A sum of squares for an Anderson impurity model on a graph of five sites and five bonds

The operator cᵢσ removes an electron of spin σ, with nᵢσ = c†ᵢσcᵢσ and nᵢ = nᵢ↑ + nᵢ↓. Summing over both spins, over all sites and over the bonds 1–2, 1–3, 2–4, 3–4, 4–5, H = −Σ t(c†ᵢσcⱼσ + h.c.) + Σ U nᵢ↑nᵢ↓ + Σ ε nᵢ. There are N particles. Enclose the lowest eigenvalue E₀ for
  t = 1; U = 8 on site 1 and 0 elsewhere; ε = −2 on site 1 and 0 elsewhere; N = 6

Bounds are rounded outwards (lower ones down, upper ones up). Unless stated otherwise, percentages come from the rounded numbers as printed.

The aim is to write the energy as a constant plus squares A†A, whose means cannot be negative. H is unchanged by complex conjugation, ↑ ↔ ↓ and the site permutation (2 3). Average the ground state over the group that these generate, and write ≃ between operators that then have equal means. Then H ≃ −4n₁↑ − 8c†₁↑c₂↑ − 8c†₂↑c₄↑ − 4c†₄↑c₅↑ + 8n₁↑n₁↓. Take
  A₁ = 4c₄↑ − 3c₅↑ − 10n₁↓c₁↑
    A₁†A₁ = 16n₄↑ + 9n₅↑ + 100n₁↑n₁↓ − (12c†₄↑c₅↑ + 40n₁↓c†₁↑c₄↑ − 30n₁↓c†₁↑c₅↑ + h.c.) ≃ 16n₄↑ + 9n₅↑ − 24c†₄↑c₅↑ + 100n₁↑n₁↓ − 80n₁↑c†₁↓c₄↓ + 60n₁↑c†₁↓c₅↓
  A₂ = 6c₁↑ − 8c₂↑ − 7c₃↑ + 8c₄↑ − 4c₅↑ + 8n₁↓c₁↑
    A₂†A₂ = 36n₁↑ + 64n₂↑ + 49n₃↑ + 64n₄↑ + 16n₅↑ + 160n₁↑n₁↓ − (48c†₁↑c₂↑ + 42c†₁↑c₃↑ − 48c†₁↑c₄↑ + 24c†₁↑c₅↑ − 56c†₂↑c₃↑ + 64c†₂↑c₄↑ − 32c†₂↑c₅↑ + 56c†₃↑c₄↑ − 28c†₃↑c₅↑ + 32c†₄↑c₅↑ + 64n₁↓c†₁↑c₂↑ + 56n₁↓c†₁↑c₃↑ − 64n₁↓c†₁↑c₄↑ + 32n₁↓c†₁↑c₅↑ + h.c.) ≃ 36n₁↑ + 113n₂↑ + 64n₄↑ + 16n₅↑ − 180c†₁↑c₂↑ + 96c†₁↑c₄↑ − 48c†₁↑c₅↑ + 112c†₂↑c₃↑ − 240c†₂↑c₄↑ + 120c†₂↑c₅↑ − 64c†₄↑c₅↑ + 160n₁↑n₁↓ − 240n₁↑c†₁↓c₂↓ + 128n₁↑c†₁↓c₄↓ − 64n₁↑c†₁↓c₅↓
  A₃ = 3c†₁↑ + 5c†₂↑ + 5c†₃↑ + 8c†₄↑ + 5c†₅↑ − n₁↓c†₁↑
    A₃†A₃ = 148 − 9n₁↑ − 5n₁↓ − 25n₂↑ − 25n₃↑ − 64n₄↑ − 25n₅↑ + 5n₁↑n₁↓ − (15c†₁↑c₂↑ + 15c†₁↑c₃↑ + 24c†₁↑c₄↑ + 15c†₁↑c₅↑ + 25c†₂↑c₃↑ + 40c†₂↑c₄↑ + 25c†₂↑c₅↑ + 40c†₃↑c₄↑ + 25c†₃↑c₅↑ + 40c†₄↑c₅↑ − 5n₁↓c†₁↑c₂↑ − 5n₁↓c†₁↑c₃↑ − 8n₁↓c†₁↑c₄↑ − 5n₁↓c†₁↑c₅↑ + h.c.) ≃ 148 − 14n₁↑ − 50n₂↑ − 64n₄↑ − 25n₅↑ − 60c†₁↑c₂↑ − 48c†₁↑c₄↑ − 30c†₁↑c₅↑ − 50c†₂↑c₃↑ − 160c†₂↑c₄↑ − 100c†₂↑c₅↑ − 80c†₄↑c₅↑ + 5n₁↑n₁↓ + 20n₁↑c†₁↓c₂↓ + 16n₁↑c†₁↓c₄↓ + 10n₁↑c†₁↓c₅↓
  A₄ = 13c†₁↑ + 9c†₂↑ + c†₃↑ − 4c†₅↑ − 10n₁↓c†₁↑
    A₄†A₄ = 267 − 169n₁↑ − 160n₁↓ − 81n₂↑ − n₃↑ − 16n₅↑ + 160n₁↑n₁↓ − (117c†₁↑c₂↑ + 13c†₁↑c₃↑ − 52c†₁↑c₅↑ + 9c†₂↑c₃↑ − 36c†₂↑c₅↑ − 4c†₃↑c₅↑ − 90n₁↓c†₁↑c₂↑ − 10n₁↓c†₁↑c₃↑ + 40n₁↓c†₁↑c₅↑ + h.c.) ≃ 267 − 329n₁↑ − 82n₂↑ − 16n₅↑ − 260c†₁↑c₂↑ + 104c†₁↑c₅↑ − 18c†₂↑c₃↑ + 80c†₂↑c₅↑ + 160n₁↑n₁↓ + 200n₁↑c†₁↓c₂↓ − 80n₁↑c†₁↓c₅↓
  (Σn − 6) ≃ −6 + 2n₁↑ + 4n₂↑ + 2n₄↑ + 2n₅↑, whose mean is 0
Let W = 2A₁†A₁ + A₂†A₂ + 2A₃†A₃ + A₄†A₄ + 17(Σn − 6), and compare it with the energy term by term:
operator | coefficient in W | in 72H
c†₁↑c₂↑ | −180 + 2·(−60) − 260 = −560 | −576
c†₂↑c₄↑ | −240 + 2·(−160) = −560 | −576
c†₄↑c₅↑ | 2·(−24) − 64 + 2·(−80) = −272 | −288
n₁↑n₁↓ | 2·100 + 160 + 2·5 + 160 = 530 | 576
n₁↑ | 36 + 2·(−14) − 329 + 17·2 = −287 | −288
n₄↑ | 2·16 + 64 + 2·(−64) + 17·2 = 2 | 0
n₁↑c†₁↓c₄↓ | 2·(−80) + 128 + 2·16 = 0 | 0
n₅↑ | 2·9 + 16 + 2·(−25) − 16 + 17·2 = 2 | 0
n₁↑c†₁↓c₅↓ | 2·60 − 64 + 2·10 − 80 = −4 | 0
c†₁↑c₄↑ | 96 + 2·(−48) = 0 | 0
c†₁↑c₅↑ | −48 + 2·(−30) + 104 = −4 | 0
n₂↑ | 113 + 2·(−50) − 82 + 17·4 = −1 | 0
c†₂↑c₃↑ | 112 + 2·(−50) − 18 = −6 | 0
c†₂↑c₅↑ | 120 + 2·(−100) + 80 = 0 | 0
n₁↑c†₁↓c₂↓ | −240 + 2·20 + 200 = 0 | 0
1 | 2·148 + 267 + 17·(−6) = 461 | 0
So 72H ≃ W − 461 − n₁↑ + n₂↑ − 2n₄↑ − 2n₅↑ − 16c†₁↑c₂↑ + 4c†₁↑c₅↑ + 6c†₂↑c₃↑ − 16c†₂↑c₄↑ − 16c†₄↑c₅↑ + 46n₁↑n₁↓ + 4n₁↑c†₁↓c₅↓. As ⟨W⟩ ≥ 0 and products of n's have means in [0, 1] and the other terms in [−½, ½], E₀ ≥ (−461 − 1 − 2 − 2 − 8 − 2 − 3 − 8 − 8 − 2)/72 = −497/72 ≥ −6.9028.

For an upper bound, fill the orthogonal orbitals (1, −2, 4, 0, −1), (1, 2, 1, 2, 1) and (−2, −3, 0, 2, 4) with both spins. Then γᵢⱼ = ⟨c†ᵢcⱼ⟩ for one spin is the sum of vᵢvⱼ/|v|² over the orbitals v, so γ₁₁ = 17/66, γ₂₂ = γ₃₃ = 9/11, γ₄₄ = 16/33, γ₅₅ = 41/66, γ₁₂ = γ₁₃ = 3/11, γ₂₄ = γ₃₄ = 2/11, γ₄₅ = 14/33. By Wick's theorem, ⟨nᵢnⱼ⟩ = γᵢᵢγⱼⱼ − γᵢⱼ², without the last term for opposite spins, so ⟨n₁↑n₁↓⟩ = 289/4356. This gives −8·(3/11) − 8·(2/11) − 4·(14/33) = −16/3 from the hopping, 8·(289/4356) = 578/1089 from the interaction and −4·(17/66) = −34/33 from the site terms. So ⟨H⟩ = −6352/1089 ≤ −5.8328.

Hence −6.9028 ≤ E₀ ≤ −5.8328, a gap of 20% of the energy that the trial state gains by hopping (5.333). Numerically (uncertified) E₀ ≈ −6.5110, so the upper bound has 63% of the slack. Of the unrounded lower bound's slack in the ground state, in shares rounded to add up, the squares in turn hold 12%, 7%, 4%, 6%, and the leftover terms 71%.